Which operators carry a lower bound: 6 electrons in 5 orbitals of formamidine with its H4–N1–C–N3 dihedral at 120°

Formamidine (CH₄N₂, SMILES NC=N, with its heavy atoms numbered from the left), turned about its N1–C bond so that the dihedral H4–N1–C–N3 is 120° (from 8°). Bond lengths in Å: C–N3 1.26; N1–H4 1.01. We keep 6 electrons in 5 localized RHF/6-31G* orbitals, and freeze the other 18. Filled in the mean field: 1 = σ(N1–H4), 2 = p(N1), 3 = π(C–N3). Empty: 4 = π*(C–N3), 5 = σ*(N1–H4).

Let a_p and b_p remove an up and a down electron from orbital p, and E_pq = a_p†a_q + b_p†b_q. Then H = Σ h_pq E_pq + ½ Σ (pq|rs) (E_pq E_rs − δ_qr E_ps) is defined by these rounded integrals, with h_pq = h_qp and (pq|rs) = (qp|rs) = (rs|pq). Any others are set to zero. That can drop small repulsion integrals, apart from their mean field, which we add to h. With that and the rounding, this H is only a model of the active space. Energies are in millihartree.
h11 = −3090, h22 = −2625, h33 = −1915, h44 = −1703, h55 = −1996, h12 = −35, h13 = 19, h14 = −67, h15 = −342, h23 = −69, h24 = 124, h25 = −18, h34 = −146, h35 = 27, h45 = −1
(11|11) = 765, (11|22) = 543, (11|33) = 225, (11|44) = 273, (11|55) = 681, (22|22) = 629, (22|33) = 261, (22|44) = 314, (22|55) = 499, (33|33) = 515, (33|44) = 496, (33|55) = 215, (44|44) = 527, (44|55) = 257, (55|55) = 670
(12|12) = 47, (13|13) = 2, (14|14) = 9, (15|15) = 167, (23|23) = 5, (24|24) = 24, (25|25) = 24, (34|34) = 143, (35|35) = 2, (45|45) = 5
(11|12) = 10, (11|13) = 15, (11|14) = 47, (11|15) = 54, (11|23) = 7, (11|24) = −60, (11|25) = 9, (11|34) = 47, (11|35) = −16, (11|45) = 23, (22|12) = 15, (22|14) = 21, (22|15) = 131, (22|23) = 9, (22|24) = −68, (22|25) = 10, (22|34) = 52, (22|35) = −8, (22|45) = 19, (33|12) = −9, (33|13) = −6, (33|14) = −16, (33|15) = 27, (33|23) = −7, (33|24) = 40, (33|25) = −4, (33|34) = −49, (33|35) = 16, (33|45) = −8, (44|12) = −8, (44|13) = −9, (44|14) = −16, (44|15) = 42, (44|23) = 3, (44|24) = 35, (44|25) = −4, (44|34) = 4, (44|35) = 12, (44|45) = −4, (55|12) = 9, (55|13) = 14, (55|14) = 39, (55|15) = 9, (55|23) = 6, (55|24) = −54, (55|25) = 7, (55|34) = 41, (55|35) = −18, (55|45) = 18
(12|14) = −8, (12|15) = 2, (12|24) = −2, (12|25) = 27, (12|45) = −6, (13|14) = 3, (13|15) = −6, (13|23) = −2, (13|24) = −2, (13|34) = −8, (14|15) = 8, (14|24) = −9, (14|25) = −5, (14|34) = −2, (14|45) = 5, (15|24) = −23, (15|25) = 3, (15|34) = 9, (15|35) = 7, (15|45) = 16, (23|34) = 24, (24|34) = −5, (24|35) = 3, (24|45) = −6, (25|45) = −5, (34|35) = −8, (34|45) = 9

E₀ is the lowest energy of this finite-basis H for 6 electrons with total spin 0. ⟨H⟩ is linear in the moments γ_pq = ⟨E_pq⟩ and Γ(pq|rs) = ⟨E_pq E_rs⟩ − δ_qr γ_ps, the spin-free one- and two-electron reduced density matrices (RDMs). As H is real, we can take the state to be real, with γ_pq = γ_qp and Γ(pq|rs) = Γ(rs|pq) = Γ(qp|sr). Minimizing ⟨H⟩ over all values of the moments that meet a chosen set of necessary conditions is a semidefinite program, and gives a lower bound (the variational 2-RDM method, or bootstrap).

Our operators are the excitations E_pq, the triplet excitations M_pq = √6 b_p†a_q, the singlet pairs S_pq = b_q a_p + b_p a_q, the triplet pairs T_pq = √6 a_q a_p, the hole pairs S† and T†, and c_p = √2 a_p and c†. The square roots only clear fractions. Averaging a state over all directions of its spin leaves γ and Γ unchanged, so we always do so, for trial states too. Then γ and Γ determine the averages of our operators' products. Normal ordering gives
⟨E_pq†E_rs⟩ = δ_pr γ_qs + Γ(qp|rs)
⟨M_pq†M_rs⟩ = 3δ_pr γ_qs − Γ(qp|rs) − 2Γ(qs|rp)
⟨S_pq†S_rs⟩ = Γ(pr|qs) + Γ(ps|qr)
⟨T_pq†T_rs⟩ = Γ(pr|qs) − Γ(ps|qr)
For holes, add 2δ_pq w_rs + 2δ_rs w_pq − δ_ps w_rq − δ_rq w_ps to each Γ(pq|rs), where w = δ − γ.

The N-representability conditions that we impose are:
- Sum rules, two for the number of electrons and one for the total spin: R = Σ γ_pp − 6, R_pq = Σ_r Γ(pq|rr) − 5γ_pq and V_pq = Σ_r Γ(pr|rq) + γ_pq are zero.
- Box bounds: 0 ≤ γ_pp ≤ 2, 0 ≤ Γ(pp|qq) ≤ 4, and any other γ is within ±1 and Γ within ±2.
- ⟨A†A⟩ ≥ 0 for each single operator A above.
- The square O†O has ⟨O†O⟩ ≥ 0 for every real combination O of the operators in a chosen basis, so that their moment matrix ⟨A†B⟩ is positive semidefinite. It has a block for each type of operator, and the constant 1 counts as type E. Complete blocks give the P (S, T), Q (S†, T†) and G (E, M) conditions.

This H is small enough to diagonalize, so we do that first. To make a trial state, we take the main kets of the exact lowest state, and optimize and round their amplitudes. This trial state, which we don't normalize, gives an upper bound. In its kets, pq creates the singlet pair a_p†b_q† + a_q†b_p†, and pp creates a_p†b_p†.
ψ = 500|11 22 33⟩ − 91|11 22 44⟩ − 43|22 33 55⟩ + 10|11 22 34⟩ − 9|11 33 44⟩ + 8|11 22 45⟩ − 8|11 23 44⟩ + 8|22 44 55⟩ − 7|11 33 55⟩ + 5|15 24 33⟩ + 3|13 22 55⟩ − 3|15 22 33⟩ − 2|11 24 35⟩ − 2|12 33 44⟩ − 2|12 33 45⟩ + 2|14 22 33⟩ − 2|15 22 34⟩ + 2|15 22 44⟩ − |11 22 35⟩ + |11 44 55⟩ − |15 33 44⟩ − |22 33 44⟩ − |22 33 45⟩ − |22 34 55⟩
Its energy is U ≈ −9385.910, and its correlation energy, counted from its first ket, is 43. The orbitals hold 1.98, 2.00, 1.93, 0.07 and 0.02 electrons. By the gap we mean U minus the lower bound, and by a gain or loss a rise or fall of the lower bound. We also use E₀ to judge our progress and decide when to stop.

We start with all 111 operators in the basis. The bound is then −9386.589, and the gap is 0.679. Adding the T1 and T2 conditions as well, ⟨O†O + OO†⟩ ≥ 0 for every cubic O, would leave 0.104. The question is which of our operators the bound needs, if we let the gap grow to a limit of about 8.9. Choices are made before rounding, and ties or very near ties are broken arbitrarily. Gains, losses and computed bounds follow from the rounded gaps, so a very small gain or loss shows as zero. Moments, matrix entries, weights and other diagnostics are each rounded from unrounded values, so they can disagree in the last digits, or show as zero when small. Numbers are computed in floating point unless they are called proved. Proved bounds are rounded outwards, and the windows between them come from the printed numbers, as do percentages. By the minimizer we mean the optimal moments, taken near their analytic centre if they aren't unique.

Leaving aside the smallest blocks:
block | operators | gap without it | gap with no other block
E | 26 | 12.64 | 36.7
M | 25 | 0.940 | 252.9
S | 15 | 0.986 | 1767
S† | 15 | 2.988 | 1453
T | 10 | 0.679 | 6044
T† | 10 | 0.972 | 5930

The dual solution is a certificate: it writes ⟨H⟩ as the bound plus nonnegative terms, such as weighted squares. A term's slack is its value in ψ, so the slacks add up to the gap and show where the bound, or ψ, falls short. In a tight certificate, an operator's square can therefore have a large weight only if the operator nearly annihilates ψ. A certificate's split into squares isn't unique, so squares that we quote in different places can come from different splits.

These are some of the certificate's main squares:
weight | operator | slack
524 | E15 − 0.12 E33 − 0.1 E44 + 0.39 + … | 0.06
95 | E24 − 0.47 E11 + 0.45 E33 + 0.45 E44 + … | 0.10
77 | S44 + 0.19 S33 − 0.17 S34 − 0.06 S45 + … | 0.06
74 | S33† + 0.23 S23† + 0.22 S24† + 0.18 S44† + … | 0.01
63 | E34 + 0.18 E43 − 0.17 E55 + 0.21 + … | 0.02
51 | M15 + 0.25 M25 − 0.21 M24 + 0.17 M21 + … | 0.02
The sum E33 + E44 counts the electrons in π(C–N3) and π*(C–N3) together, and that number fluctuates much less than its parts: its variance is 0.0031 in ψ, against 0.13 for E33 alone.
To see why E33 and E11 go together, note that E33|11 22 33⟩ = E11|11 22 33⟩. So this ket of ψ is annihilated by E33 − E11. Its square averages to 0.16 in ψ, against 3.9 for E33 alone.
Note that S44|11 22 44⟩ = S33|11 22 33⟩. These kets have amplitudes −91 and 500 in ψ, so they cancel in S44 + 0.18 S33. Its square averages to 0.0036 in ψ, against 0.13 for S44 alone.

Losses from leaving out sum rules instead: the R_pp → 0.000; the other R_pq → 0.000; the spin rules → 0.121; all but R → 0.297.

We first remove the whole of blocks T, c and c†, which leaves a gap of 0.679. We then try removing each operator in turn, and drop E13, E22, M11, M13, M14, M23, S25, S35, T12† and T23†, which add little. That leaves a gap of 0.723. From here we remove one operator at a time. Removing an operator is like adding an infinite ε to its diagonal entry in the moment matrix. As ε grows, the bound falls at the rate Z, the operator's diagonal entry in the certificate's Gram matrix. But Z shrinks as other operators take over, at first over the range r = −Z/(dZ/dε). So Zr is a rough guide to the loss. It is usually too low, and far too low if the others can't take over fully. One extra solve gives Z and r for every operator, from the interior-point solver's Hessian on the central path at a barrier weight of gap/200. The first time, we try every removal by solving again. After that we try the four with the least Zr, five at random, and those that lost least when last tried. We take the one that loses least, and the tables show it with a random sample of the others that we tried.

Next we remove these, with the gap after each: S14 → 0.729; S24 → 0.736; M33 → 0.743; M32 → 0.751; M35 → 0.762; M54 → 0.771; M31 → 0.784; M12 → 0.797; M22 → 0.812; M21 → 0.820; M45 → 0.832; T24† → 0.843.

With 69 operators left, the gap is 0.843. We try 14 removals, and show 6.
operator | Z | r | Zr | loss
E43 | 3.6 | 0.036 | 0.13 | 4.36
M43 | 0.24 | 0.047 | 0.011 | 0.095
S13 | 0.013 | 1.2 | 0.016 | 0.019
S34 | 4.4 | 0.0020 | 0.009 | 0.040
T13† | 0.54 | 0.026 | 0.014 | 0.026
T25† | 6.8 | 0.0013 | 0.009 | 0.091
We remove S13, which takes a singlet pair from σ(N1–H4) and π(C–N3).

Next we remove these, with the gap after each: T13† → 0.887; M41 → 0.915; M44 → 0.935; M55 → 0.953; S34 → 0.977; M52 → 1.003.

With 62 operators left, the gap is 1.003. We try 12 removals, and show 7.
operator | Z | r | Zr | loss
M25 | 3.0 | 0.0090 | 0.027 | 0.055
M43 | 0.27 | 0.081 | 0.022 | 0.070
M53 | 0.0073 | 3.2 | 0.023 | 0.035
S15 | 7.6 | 0.0028 | 0.021 | 0.078
S44 | 49 | 0.011 | 0.54 | 0.270
T25† | 5.6 | 0.0019 | 0.011 | 0.096
T45† | 0.0033 | 7.5 | 0.025 | 0.039
We remove M53, which moves an electron from π(C–N3) to σ*(N1–H4) and flips its spin.
The new minimizer has Γ(11|55) = 0.0041 (0.0028 in ψ). For A = M15, B = M51, C = M53 and D = M42,
⟨A†A⟩ = 3γ55 − 2Γ(11|55) − Γ(15|51) = 0.04503
⟨A†B⟩ = −3Γ(15|15) = 0.5151, ⟨B†B⟩ = 3γ11 − 2Γ(11|55) − Γ(15|51) = 5.945
⟨A†C⟩ = −3Γ(15|35) = 0.061, ⟨B†C⟩ = 3γ13 − 2Γ(13|55) − Γ(15|53) = 0.00, ⟨C†C⟩ = 3γ33 − 2Γ(33|55) − Γ(35|53) = 5.77
⟨A†D⟩ = −2Γ(14|25) − Γ(15|24) = −0.030, ⟨B†D⟩ = −2Γ(12|45) − Γ(15|42) = 0.00, ⟨C†D⟩ = −2Γ(23|54) − Γ(24|53) = 0.00, ⟨D†D⟩ = 3γ22 − 2Γ(22|44) − Γ(24|42) = 5.79
So O = A − 0.09B − 0.01C + 0.005D has ⟨O†O⟩ = −0.00033, against 0.00027 in ψ.

With 61 operators left, the gap is 1.038. We try 12 removals, and show 6.
operator | Z | r | Zr | loss
E34 | 149 | 0.0030 | 0.45 | 6.47
E52 | 0.058 | 1.2 | 0.070 | 0.124
M25 | 3.2 | 0.0089 | 0.028 | 0.049
M34 | 5.2 | 0.0047 | 0.024 | 0.036
M43 | 0.17 | 0.14 | 0.024 | 0.057
S45 | 1.7 | 0.014 | 0.024 | 0.080
We remove M34, which moves an electron from π*(C–N3) to π(C–N3) and flips its spin.
The new minimizer has Γ(24|35) = −0.050 (−0.015 in ψ; coefficient 6 in ⟨H⟩, counting every term with this moment). For A = M25, B = M34 and C = M43,
⟨A†A⟩ = 3γ55 − 2Γ(22|55) − Γ(25|52) = 0.006
⟨A†B⟩ = −2Γ(23|45) − Γ(25|43) = 0.003, ⟨B†B⟩ = 3γ44 − 2Γ(33|44) − Γ(34|43) = 0.196
⟨A†C⟩ = −2Γ(24|35) − Γ(25|34) = 0.093, ⟨B†C⟩ = −3Γ(34|34) = 1.057, ⟨C†C⟩ = 3γ33 − 2Γ(33|44) − Γ(34|43) = 5.79
So O = A + B − 0.2C has ⟨O†O⟩ = −0.020, against 0.0073 in ψ.

Next we remove these, with the gap after each: M25 → 1.089; M43 → 1.105; T45† → 1.151; M42 → 1.203.

With 56 operators left, the gap is 1.203. We try 10 removals, and show 5.
operator | Z | r | Zr | loss
E32 | 1.1 | 0.033 | 0.036 | 0.050
S12 | 0.027 | 1.4 | 0.038 | 0.057
S45 | 1.9 | 0.0084 | 0.016 | 0.078
S22† | 108 | 0.024 | 2.6 | 1.643
S33† | 67 | 0.023 | 1.5 | 3.71
We remove E32, which moves an electron from p(N1) to π(C–N3).

Next we remove these, with the gap after each: S12 → 1.304; M24 → 1.357.

With 53 operators left, the gap is 1.357. We try 10 removals, and show 8.
operator | Z | r | Zr | loss
E14 | 20 | 0.030 | 0.60 | 1.382
E55 | 60 | 0.0053 | 0.32 | 0.446
S15 | 12 | 0.0034 | 0.041 | 0.067
S45 | 1.9 | 0.0075 | 0.014 | 0.057
S12† | 149 | 0.016 | 2.4 | 1.72
S14† | 7.8 | 0.021 | 0.16 | 2.13
S22† | 118 | 0.042 | 5.0 | 3.30
T25† | 4.8 | 0.0057 | 0.027 | 0.181
We remove S45, which takes a singlet pair from π*(C–N3) and σ*(N1–H4).
The new minimizer has Γ(44|45) = −0.002 (−0.006 in ψ; coefficient −8 in ⟨H⟩) and Γ(45|54) = −0.012 (0.000 in ψ; coefficient 5 in ⟨H⟩). For A = S44, B = S45, C = S33 and D = S23,
⟨A†A⟩ = 2Γ(44|44) = 0.132
⟨A†B⟩ = 2Γ(44|45) = −0.0037, ⟨B†B⟩ = Γ(44|55) + Γ(45|54) = 0.007
⟨A†C⟩ = 2Γ(34|34) = −0.703, ⟨B†C⟩ = 2Γ(34|35) = 0.075, ⟨C†C⟩ = 2Γ(33|33) = 3.86
⟨A†D⟩ = 2Γ(24|34) = 0.058, ⟨B†D⟩ = Γ(24|35) + Γ(25|34) = −0.05, ⟨C†D⟩ = 2Γ(23|33) = 0.00, ⟨D†D⟩ = Γ(22|33) + Γ(23|32) = 1.93
So O = A − 0.9B + 0.2C − 0.06D has ⟨O†O⟩ = −0.015, against 0.0033 in ψ.

Next we remove these, with the gap after each: S15 → 1.478; E52 → 1.571; S23 → 1.696.

With 49 operators left, the gap is 1.696. We try 10 removals, and show 7.
operator | Z | r | Zr | loss
E12 | 3.2 | 0.011 | 0.035 | 0.129
E21 | 34 | 0.0075 | 0.26 | 0.400
E44 | 51 | 0.013 | 0.66 | 5.55
S14† | 7.1 | 0.019 | 0.13 | 2.27
S15† | 19 | 0.0035 | 0.067 | 0.512
T15† | 148 | 0.00057 | 0.084 | 0.168
T25† | 4.6 | 0.010 | 0.046 | 0.254
We remove E12, which moves an electron from p(N1) to σ(N1–H4).
The new minimizer has Γ(12|43) = −0.028 (0.000 in ψ; coefficient 0 in ⟨H⟩), γ22 = 1.994, γ33 = 1.93, γ44 = 0.070, Γ(12|21) = −1.979, Γ(12|34) = 0.005, Γ(34|34) = −0.352 and Γ(34|43) = −0.003. For O = E34 + 0.8 E12 + 0.2 E43,
⟨O†O⟩ = [γ44 + Γ(34|43)] + 0.64[γ22 + Γ(12|21)] + 0.04[γ33 + Γ(34|43)] + 1.6Γ(12|43) + 0.4Γ(34|34) + 0.32Γ(12|34) = 0.067 + 0.010 + 0.077 − 0.045 − 0.141 + 0.002 = −0.030, against 0.013 in ψ.

Next we remove S55, which leaves a gap of 2.021.

With 47 operators left, the gap is 2.021. We try 10 removals, and show 8.
operator | Z | r | Zr | loss
E41 | 0.10 | 2.2 | 0.22 | 0.446
E53 | 0.18 | 1.8 | 0.32 | 0.648
E54 | 2.5 | 0.091 | 0.23 | 5.57
E55 | 117 | 0.019 | 2.2 | 5.64
M51 | 0.82 | 2.2 | 1.8 | 0.843
S11 | 0.0092 | 3.0 | 0.028 | 0.040
T15† | 129 | 0.00073 | 0.094 | 0.173
T25† | 6.9 | 0.0079 | 0.055 | 0.274
We remove S11, which takes a singlet pair from σ(N1–H4).
The new minimizer has Γ(14|14) = −0.038 (−0.004 in ψ; coefficient 9 in ⟨H⟩), Γ(44|44) = 0.06525 (0.0657 in ψ), Γ(11|11) = 1.98, Γ(12|12) = 0.01, Γ(13|13) = 0.008, Γ(22|22) = 1.99, Γ(23|23) = 0.009, Γ(24|24) = −0.045, Γ(33|33) = 1.932 and Γ(34|34) = −0.3525. For O = S44 + 0.18 S33 + 0.02 S11 + 0.02 S22,
⟨O†O⟩ = 2Γ(44|44) + 0.0648Γ(33|33) + 0.0008Γ(11|11) + 0.0008Γ(22|22) + 0.72Γ(34|34) + 0.08Γ(14|14) + 0.08Γ(24|24) + 0.0144Γ(13|13) + 0.0144Γ(23|23) + 0.0016Γ(12|12) = 0.25887 (diagonal) − 0.26018 (cross terms) = −0.00131, against 0.0038 in ψ.

Next we remove S22, which leaves a gap of 2.131.

With 45 operators left, the gap is 2.131. We try 11 removals, and show 8.
operator | Z | r | Zr | loss
1 | 246 | 0.0010 | 0.25 | 0.432
E31 | 1.8 | 0.046 | 0.083 | 0.248
M15 | 100 | 0.028 | 2.8 | 0.801
S44 | 30 | 0.019 | 0.57 | 0.304
S15† | 20 | 0.0039 | 0.078 | 108.5
S44† | 2.3 | 0.66 | 1.5 | 5.24
T15† | 126 | 0.00085 | 0.11 | 0.173
T35† | 1.8 | 0.17 | 0.31 | 0.517
We remove T15†, which puts a triplet pair into σ(N1–H4) and σ*(N1–H4).
The new minimizer has Γ(13|54) = 0.006 (0.000 in ψ; coefficient 0 in ⟨H⟩) and Γ(14|53) = −0.004 (0.000 in ψ; coefficient 0 in ⟨H⟩). For A = T15† and B = T34†,
⟨A†A⟩ = 6 − 3γ11 − 3γ55 + Γ(11|55) − Γ(15|51) = 0
⟨A†B⟩ = Γ(13|54) − Γ(14|53) = 0.010, ⟨B†B⟩ = 6 − 3γ33 − 3γ44 + Γ(33|44) − Γ(34|43) = 0.002
So O = A − 0.9B has ⟨O†O⟩ = −0.016, against 0.0016 in ψ.

Next we remove these, with the gap after each: T25† → 2.470; E31 → 2.681.

With 42 operators left, the gap is 2.681. We try 17 removals, and show 8.
operator | Z | r | Zr | loss
E11 | 88 | 0.011 | 1.0 | 1.53
E21 | 17 | 0.0078 | 0.13 | 8.37
E41 | 0.17 | 3.3 | 0.56 | 8.30
E45 | 9.0 | 0.013 | 0.12 | 7.43
S44 | 26 | 0.017 | 0.44 | 0.202
S12† | 175 | 0.033 | 5.8 | 21.17
S55† | 0.95 | 0.91 | 0.86 | 48.3
T35† | 2.2 | 0.23 | 0.51 | 0.73
We remove S44, which takes a singlet pair from π*(C–N3). That makes E33 matter more: its loss rises from 4.26 to 6.96.
The new minimizer has Γ(44|44) = 0.057 (0.066 in ψ), Γ(33|33) = 1.93 and Γ(34|34) = −0.357. For O = S44 + 0.2 S33,
⟨O†O⟩ = 2Γ(44|44) + 0.08Γ(33|33) + 0.8Γ(34|34) = 0.1140 + 0.1544 − 0.2856 = −0.0172, against 0.0048 in ψ.

Next we remove S33, which leaves a gap of 2.883.

With 40 operators left, the gap is 2.883. We try 11 removals, and show 7.
operator | Z | r | Zr | loss
1 | 252 | 0.0012 | 0.30 | 0.47
E45 | 6.4 | 0.031 | 0.20 | 7.23
S15† | 20 | 0.0056 | 0.11 | 108.6
S25† | 102 | 0.0082 | 0.84 | 0.58
S44† | 3.6 | 1.2 | 4.3 | 18.17
S55† | 1.0 | 0.92 | 0.92 | 48.5
T14† | 3.4 | 0.043 | 0.15 | 0.29
We remove T14†, which puts a triplet pair into σ(N1–H4) and π*(C–N3).
The new minimizer has γ13 = −0.005 (−0.001 in ψ; coefficient 38 in ⟨H⟩) and γ44 = 0.072 (0.068 in ψ). For A = T34† and B = T14†,
⟨A†A⟩ = 6 − 3γ33 − 3γ44 + Γ(33|44) − Γ(34|43) = 0.003
⟨A†B⟩ = −3γ13 + Γ(13|44) − Γ(14|43) = 0.012, ⟨B†B⟩ = 6 − 3γ11 − 3γ44 + Γ(11|44) − Γ(14|41) = 0.006
So O = A − 0.9B has ⟨O†O⟩ = −0.014, against 0.033 in ψ.

Next we remove the constant, which leaves a gap of 3.54.

With 38 operators left, the gap is 3.54. We try 14 removals, and show 9.
operator | Z | r | Zr | loss
E35 | 14 | 0.023 | 0.32 | 8.96
E45 | 7.1 | 0.033 | 0.23 | 7.12
E54 | 4.8 | 0.14 | 0.67 | 6.50
M15 | 76 | 0.031 | 2.4 | 0.62
M51 | 0.67 | 2.0 | 1.3 | 0.62
S24† | 31 | 0.030 | 0.93 | 10.82
S25† | 82 | 0.033 | 2.7 | 6.31
S44† | 4.0 | 1.1 | 4.4 | 20.16
T35† | 2.0 | 0.23 | 0.46 | 0.58
We remove T35†, which puts a triplet pair into π(C–N3) and σ*(N1–H4).
The new minimizer has γ44 = 0.076 (0.068 in ψ) and γ45 = −0.013 (−0.005 in ψ; coefficient −2 in ⟨H⟩). For A = T34† and B = T35†,
⟨A†A⟩ = 6 − 3γ33 − 3γ44 + Γ(33|44) − Γ(34|43) = 0
⟨A†B⟩ = −3γ45 + Γ(33|45) − Γ(34|53) = 0.038, ⟨B†B⟩ = 6 − 3γ33 − 3γ55 + Γ(33|55) − Γ(35|53) = 0.17
So O = A − 0.2B has ⟨O†O⟩ = −0.0084, against 0.0027 in ψ.

Next we remove these, with the gap after each: T34† → 4.12; M15 → 4.76; M51 → 4.76; E53 → 5.55.

With 33 operators left, the gap is 5.55. We try 15 removals, and show 6.
operator | Z | r | Zr | loss
E35 | 26 | 0.020 | 0.52 | 12.37
E42 | 0.76 | 2.0 | 1.5 | 3.08
E51 | 3.9 | 0.83 | 3.2 | 6.09
S14† | 55 | 0.010 | 0.55 | 43.4
S44† | 5.1 | 0.72 | 3.7 | 20.11
S45† | 0.44 | 3.5 | 1.5 | 3.11
We remove E42, which moves an electron from p(N1) to π*(C–N3). That makes S44† matter more: its loss rises from 20.11 to 66.5.
The new minimizer has Γ(15|24) = 0.198 (0.05 in ψ; coefficient −46 in ⟨H⟩), Γ(24|35) = −0.121 (−0.02 in ψ; coefficient 6 in ⟨H⟩), γ22 = 1.98, γ55 = 0.026, Γ(15|51) = −0.006, Γ(15|53) = 0.006, Γ(24|42) = −0.05 and Γ(35|53) = −0.020. For O = E15 − E35 − 0.2 E42,
⟨O†O⟩ = [γ55 + Γ(15|51)] + [γ55 + Γ(35|53)] + 0.04[γ22 + Γ(24|42)] − 2Γ(15|53) − 0.4Γ(15|24) + 0.4Γ(24|35) = 0.020 + 0.006 + 0.077 − 0.012 − 0.079 − 0.048 = −0.036, against 0.069 in ψ.

Every removal that we try now would take the gap past our limit, so we stop. A check of all the removals shows that the cheapest, of S25†, would raise it to 15.50. We end with these 32 operators, for which the bound is −9394.54 and the gap is 8.63:
Complete blocks: S†
Block E: all but the constant, E12, E13, E22, E31, E32, E42, E52 and E53

Losses don't add. Two operators that can stand in for each other lose more together than the sum, and two that need each other lose less. We try a random 40 of the 378 pairs that share an orbital or a block. These are the three that lose most relative to the sum, the two that lose least, and two more at random:
A | B | without A | without B | without both
E14 | E21 | 11.73 | 10.52 | 88.1
E24 | S24† | 91.1 | 12.74 | 486
E25 | E41 | 17.00 | 9.27 | 25.2
E33 | E51 | 73.9 | 11.66 | 105.6
E35 | S45† | 12.35 | 18.27 | 115.7
S15† | S22† | 108.8 | 324 | 328
S25† | S33† | 6.87 | 104.6 | 163.5

The sum-of-squares certificate for the conditions that we chose, rounded to rational numbers and verified in exact arithmetic, proves E₀ ≥ −9394.54. These are some of its main squares:
weight | operator | slack
361 | E15 − 0.11 E55 + 0.1 E51 − 0.1 E24 + … | 1.1
239 | S11† + 0.1 S55† − 0.07 S15† + 0.05 S22† + … | 0.1
155 | S33† − 0.21 S34† + 0.18 S44† − 0.1 S13† + … | 0.05
88 | E24 + 0.56 E44 − 0.49 E55 − 0.42 E11 + … | 1.7
73 | E34 + 0.44 E23 + 0.24 E14 + 0.23 E35 + … | 0.4
64 | E55 − 0.87 E44 − 0.78 E33 + 0.78 E11 + … | 0.5
Note that E15|22 33 55⟩ = E51|11 22 33⟩. These kets have amplitudes −43 and 500 in ψ, so they cancel in E15 + 0.086 E51. Its square averages to 0.0015 in ψ, against 0.016 for E15 alone.

With the trial state, we have proved −9394.54 ≤ E₀ ≤ −9385.90, a window of 8.64, or 20% of ψ's correlation energy. Our earlier diagonalization gave E₀ ≈ −9386.01, so the lower bound is off by 8.53 and the upper by 0.11.